Casimir bounds for Mn₆Cu₄ as a polyhedron of 4 triangles and 6 quadrilaterals

Sites 1, 2, 3, 5, 7, 9 are Mn²⁺ (s = 5/2); sites 4, 6, 8, 10 are Cu²⁺ (s = 1/2). H = Σ J Sᵢ·Sⱼ over 18 bonds (model values, cm⁻¹):
J = 30 on 4–5, 4–7, 5–6, 5–10, 6–7, 6–9, 7–8, 8–9, 9–10
J = 20 on 1–8, 2–10, 3–4
J = 10 on 4–8, 4–10, 8–10
J = 3 on 1–2, 1–3, 2–3
Bound E₀, the lowest of its 746,496 energies, by splitting H into solvable pieces.

Bounds, including those in the coupled state's steps, are rounded outwards (lower ones down, upper ones up). Gaps, the slack and its shares come from the printed numbers.

If H is a sum of pieces, E₀ is at least the sum of their lowest eigenvalues. S(A) sums the spins on the sites A, so S(A)² = Σ s(s+1) + 2Σ Sᵢ·Sⱼ. Two such spins of sizes a and b, coupled to c (written a ⊗ b → c), have S(A)·S(B) = [c(c+1) − a(a+1) − b(b+1)]/2. Images are under the 6 symmetries generated by (1 2)(5 7)(8 10) and (2 3)(4 10)(7 9).

Minimizing each bond, E₀ ≥ −3×3×(5/2)×(5/2 + 1) − 3×20×(1/2)×(5/2 + 1) − 9×30×(1/2)×(5/2 + 1) − 3×10×(1/2)×(1/2 + 1) = −678.75. That would need S₁·S(2,3,8) = −2×8.75 − 1.75 = −19.25, below its minimum −16.25.

A star is a site with some of its neighbours. A linear program shares the couplings among stars:
  20 S₄·S(3,5,7) ≥ −20×(1/2)×(15/2 + 1) = −85; likewise S₈·S(1,7,9) and S₁₀·S(2,5,9)
  5 S₄·S(5,7,8) ≥ −5×(1/2)×(11/2 + 1) = −16.25; likewise S₄·S(5,7,10), S₈·S(4,7,9), S₈·S(7,9,10), S₁₀·S(4,5,9) and S₁₀·S(5,8,9)
  30 S₆·S(5,7,9) ≥ −30×(1/2)×(15/2 + 1) = −127.5
  1.5 S₁·S(2,3) ≥ −1.5×(5/2)×(5 + 1) = −22.5; likewise S₂·S(1,3) and S₃·S(1,2)
Pairs in several pieces get their full J: 2×1.5 = 3 on 1–2; 20 + 2×5 = 30 on 4–5; 2×5 = 10 on 4–8 (and pairs equivalent by symmetry). So E₀ ≥ −3×85 − 6×16.25 − 127.5 − 3×22.5 = −547.5. No weights do better: ⟨Sᵢ·Sⱼ⟩ = −7.5 on 1–2, 1–3, 2–3; −1.25 on 1–8, 2–10, 3–4; −1.5 on 4–5, 4–7, 5–10, 7–8, 8–9, 9–10; −0.25 on 4–8, 4–10, 8–10; −17/12 on 5–6, 6–7, 6–9 obeys all such inequalities at this energy. But it makes S(1,2,3)² = 26.25 + 2×(−3×7.5) = −18.75, below its minimum 0.75.

Adding triangles:
  20 S₄·S(3,5,7) ≥ −20×(1/2)×(15/2 + 1) = −85; likewise S₈·S(1,7,9) and S₁₀·S(2,5,9)
  30 S₆·S(5,7,9) ≥ −30×(1/2)×(15/2 + 1) = −127.5
  1.5 S(1,2,3)² ≥ 1.5×(1/2)×(3/2) = 1.125
  5 S(4,5,10)² ≥ 5×(3/2)×(5/2) = 18.75; likewise S(4,7,8)² and S(8,9,10)²
Pairs in several pieces get their full J: 20 + 10 = 30 on 4–5 (and pairs equivalent by symmetry). Subtract the squares' s(s+1) terms, 30×0.75 + 19.5×8.75 = 193.125. So E₀ ≥ −3×85 − 127.5 + 1.125 + 3×18.75 − 193.125 = −518.25. Bicliques such as S(1,4)·S(3,8) gain nothing.

S(A)², S(B)² and S(A)·S(B) commute, so mixed pieces are solvable too, bonded or not:
  −0.8 S(1,2,3)·S(5,7,9) + 1.3 S(1,2,3)² + 0.05 S(5,7,9)² is least at 3/2 ⊗ 15/2 → 9: −0.8×11.25 + 1.3×3.75 + 0.05×63.75 = −0.9375
  1.8 S(4,8,10)·S(5,7,9) + 5 S(4,8,10)² + 0.05 S(5,7,9)² is least at 3/2 ⊗ 15/2 → 6: 1.8×(−12.75) + 5×3.75 + 0.05×63.75 = −1.0125
  −1.1 S₅·S(2,3,7,9) + 0.2 S(2,3,7,9)² is least at 5/2 ⊗ 6 → 17/2: −1.1×15 + 0.2×42 = −8.1 [3 images]
  20 S₄·S(3,5,7) + 0.75 S(3,5,7)² is least at 1/2 ⊗ 13/2 → 6: 20×(−3.75) + 0.75×48.75 = −38.4375 [3 images]
  −1.8 S₅·S(7,8,9) + 0.5 S(7,8,9)² is least at 5/2 ⊗ 9/2 → 7: −1.8×11.25 + 0.5×24.75 = −7.875 [3 images]
  30 S₆·S(5,7,9) + S(5,7,9)² is least at 1/2 ⊗ 15/2 → 7: 30×(−4.25) + 63.75 = −63.75
  7.2 S₄·S(5,7) + 0.35 S(5,7)² is least at 1/2 ⊗ 5 → 9/2: 7.2×(−3) + 0.35×30 = −11.1 [3 images]
Pairs in several pieces get their full J: 2.6 + 0.4 = 3 on 1–2; 2×0.4 − 0.8 = 0 on 1–5; 1.5 + 0.4 − 0.8 − 1.1 = 0 on 1–7; 20 + 7.2 + 1.8 + 1 = 30 on 4–5; 1.8 − 1.8 = 0 on 4–9; 2 + 1.5 + 1 + 0.7 + 0.4 + 2×0.1 − 2×1.1 − 2×1.8 = 0 on 5–7 (and pairs equivalent by symmetry). Subtract the squares' s(s+1) terms, 21.45×8.75 + 16.5×0.75 = 200.0625. So E₀ ≥ −0.9375 − 1.0125 − 3×8.1 − 3×38.4375 − 3×7.875 − 63.75 − 3×11.1 − 200.0625 = −462.3.

Any state's mean energy bounds E₀ from above. A collinear state with 2, 3, 5, 7, 9 down frustrates 1–8, 2–3, 4–8, 4–10, 8–10 and gives −9×37.5 − 2×25 − 2×18.75 + 3×2.5 + 18.75 + 25 = −373.75. In a coupled state Sᵢ acts as gᵢS(A) (projection theorem), with g = 1 at first. Joining A to B adds the energy K times the product S(A)·S(B), where K = Σ J gᵢgⱼ over the bonds between them:
  Align S(2,3) to 5: g = 1/2, inner bonds 3×6.25 = 18.75.
  Align S(4,10) to 1: g = 1/2, inner bonds 10×0.25 = 2.5.
  Align S(7,9) to 5: g = 1/2.
  S(7,9) with S₈, 5 ⊗ 1/2 → 9/2: product (24.75 − 30 − 0.75)/2 = −3, K = 2×30×(1/2) = 30, energy −90; g scales by (30 − 3)/24.75 = 12/11 and −1/11.
  S₅ with S(7,8,9), 5/2 ⊗ 9/2 → 7: product (56 − 8.75 − 24.75)/2 = 11.25, K = 0, energy 0; g scales by (8.75 + 11.25)/56 = 5/14 and 9/14.
  S(5,7,8,9) with S₆, 7 ⊗ 1/2 → 13/2: product (48.75 − 56 − 0.75)/2 = −4, K = 30×(5/14) + 2×30×(27/77) = 2445/77, energy −9780/77; g scales by (56 − 4)/48.75 = 16/15 and −1/15.
  S₁ with S(2,3), 5/2 ⊗ 5 → 5/2: product (8.75 − 8.75 − 30)/2 = −15, K = 2×3×(1/2) = 3, energy −45; g scales by (8.75 − 15)/8.75 = −5/7 and 12/7.
  S(1,2,3) with S(5…9), 5/2 ⊗ 13/2 → 9: product (90 − 8.75 − 48.75)/2 = 16.25, K = 20×(−5/7)×(−24/385) = 480/539, energy 7800/539; g scales by (8.75 + 16.25)/90 = 5/18 and 13/18.
  S(1,2,3,5…9) with S(4,10), 9 ⊗ 1 → 8: product (72 − 90 − 2)/2 = −10, K = 2×20×(5/21)×(1/2) + 2×30×(52/189)×(1/2) + 2×30×(104/385)×(1/2) + 2×10×(−52/1155)×(1/2) = 14324/693, energy < −206.69.
So E₀ ≤ 18.75 + 2.5 − 90 − 9780/77 − 45 + 7800/539 − 206.69 < −432.98, with S = 8.

method | certified E₀ | relative gap to −449.71
18 bonds | ≥ −678.75 | 51%
+ 106 stars | ≥ −547.50 | 22%
+ 5 triangles | ≥ −518.25 | 15%
+ 9 bicliques | ≥ −518.25 | 15%
15 pieces as above | ≥ −462.30 | 2.8%
best mixed pieces found (0.5 s) | ≥ −462.03 | 2.7%
SDP, ⟨O†O⟩ ≥ 0 for O linear in the spins (12 moments, <0.1 s) | ≥ −777.70 | 73%
SDP, O quadratic (178 moments, 0.2 s) | ≥ −453.31 | 0.80%
collinear | ≤ −373.75 | 17%
coupled | ≤ −432.98 | 3.7%
matrix-product state (80 multiplets kept, S = 8, 2 s) | ≤ −449.71 | 0

Uncertified ⟨Sᵢ·Sⱼ⟩, averaged over images, in the matrix-product state (coupled state in brackets): −2.93 (−2.92) on 1–2, −0.83 (−0.55) on 1–8, −1.40 (−1.41) on 4–5, 0.18 (0.23) on 4–8, −1.40 (−1.41) on 5–6. The last split's slack, −449.71 + 462.3 = 12.59, divides among its pieces by how far their means in that state (from unrounded correlations) exceed their minima:
piece | mean | minimum | share with images
20 S₄·S(3,5,7) + 0.75 S(3,5,7)² | −37.2 | −38.4375 | 29%
7.2 S₄·S(5,7) + 0.35 S(5,7)² | −9.9 | −11.1 | 29%
−1.1 S₅·S(2,3,7,9) + 0.2 S(2,3,7,9)² | −7.18 | −8.1 | 22%
−0.8 S(1,2,3)·S(5,7,9) + 1.3 S(1,2,3)² + 0.05 S(5,7,9)² | 0.2 | −0.9375 | 9%
−1.8 S₅·S(7,8,9) + 0.5 S(7,8,9)² | −7.54 | −7.875 | 8%
1.8 S(4,8,10)·S(5,7,9) + 5 S(4,8,10)² + 0.05 S(5,7,9)² | −0.62 | −1.0125 | 3%
30 S₆·S(5,7,9) + S(5,7,9)² | −63.725 | −63.75 | <0.5%